Quantum Max Cut on a tree with 8 vertices

On 8 qubits, hᵢⱼ = (1 − SWAPᵢⱼ)/2 projects on a singlet. Bound the top eigenvalue λ of Σ hᵢⱼ over the 7 edges 1–2, 2–3, 2–4, 2–8, 5–6, 6–7, 7–8.

Bounds are rounded outwards (lower ones down, upper ones up). Percentages come from the printed bounds, and the share of λ that the matching achieves is rounded down.

Any state's score bounds λ from below. A maximum cut, {1,3,4,6,8} | {2,5,7}, takes every edge, and scores 7/2 as a product state. Singlets on the matching 2–4, 5–6, 7–8 leave 1/4 on the other edges, and score 3 + 4/4 = 4.

From above, a star of d edges has Σh ≤ (d+1)/2, so the positive parts of 2⟨h⟩ − 1 form a fractional matching. Its dual, yᵢ + yⱼ ≥ 1 with y = 1 on {2,5,7} (0 elsewhere), gives λ ≤ (7 + 3)/2 = 5.

Squares of Hermitian operators are nonnegative, and expand by h² = h and {hᵢⱼ, hᵢₖ} = (hᵢⱼ + hᵢₖ − hⱼₖ)/2.
  (7 − 3(h₁₂ + h₂₃ + h₂₄) − 2h₂₈)² = 49 − 21(h₁₂ + h₂₃ + h₂₄) − 15h₂₈ − 4.5(h₁₃ + h₁₄ + h₃₄) − 3(h₁₈ + h₃₈ + h₄₈), weight 45
  (7 − 6h₅₆ − 3h₆₇)² = 49 − 39h₅₆ − 24h₆₇ − 9h₅₇, weight 24
  (4 − 2h₆₇ − 3h₇₈)² = 16 − 9h₆₇ − 12h₇₈ − 3h₆₈, weight 41
  (5 − 2h₂₈ − 4h₇₈)² = 25 − 12h₂₈ − 20h₇₈ − 4h₂₇, weight 22
The weighted sum is ≥ 0, with constant 45×49 + 24×49 + 41×16 + 22×25 = 4587. Dropping non-edges, each coefficient of −h should reach 945:
  1–2, 2–3, 2–4: 45×21 = 945
  2–8: 45×15 + 22×12 = 939, short by 6
  5–6: 24×39 = 936, short by 9
  6–7: 24×24 + 41×9 = 945
  7–8: 41×12 + 22×20 = 932, short by 13
Since h ≤ 1, λ ≤ (4587 + 28)/945 < 4.8836.

Diagonalization certifies 4.72391 ≤ λ ≤ 4.72392. Measured from the lower end, the stars are 5.8% off and these squares 3.4%. At level k of a hierarchy, a semidefinite program finds the best sum of squares of degree-k polynomials in Paulis or swaps:
  Pauli level 1 (16 moments): λ ≤ 7.0001, 48% off
  swap level 1 (86 moments): λ ≤ 4.7352, 0.24% off
  Pauli level 2 (86 moments): λ ≤ 4.7273, 0.072% off
  swap level 1 plus products of two edges (110 moments): λ ≤ 4.72392, <0.001% off

Uncertified ⟨h⟩ at swap level 1 (in brackets, the top eigenstate), for one edge of each symmetry class: 0.65 (0.65) on 1–2, 0.49 (0.48) on 2–8, 0.91 (0.92) on 5–6, 0.53 (0.52) on 6–7, 0.87 (0.87) on 7–8.

Total spin 4 scores 0. For each lower total spin S, the top eigenvalue, and its bound from swap level 1 with ⟨hS²⟩ = S(S+1)⟨h⟩ imposed:
  S = 3, irrep [7,1], dimension 8 − 1 = 7: x/2 ≈ 2.549, where x⁴ − 11x³ + 39x² − 47x + 8 = 0; bound 2.549
  S = 2, irrep [6,2], dimension 28 − 8 = 20: 4.196; bound 4.214
  S = 1, irrep [5,3], dimension 56 − 28 = 28: 4.724; bound 4.735
  S = 0, irrep [4,4], dimension 70 − 56 = 14: x/2 ≈ 4.244, where x⁴ − 20x³ + 138x² − 384x + 357 = 0; bound 4.250
Only S = 1 has a bound reaching λ.

By the printed squares alone, the matching achieves 4/4.8836 ≥ 81.9% of λ.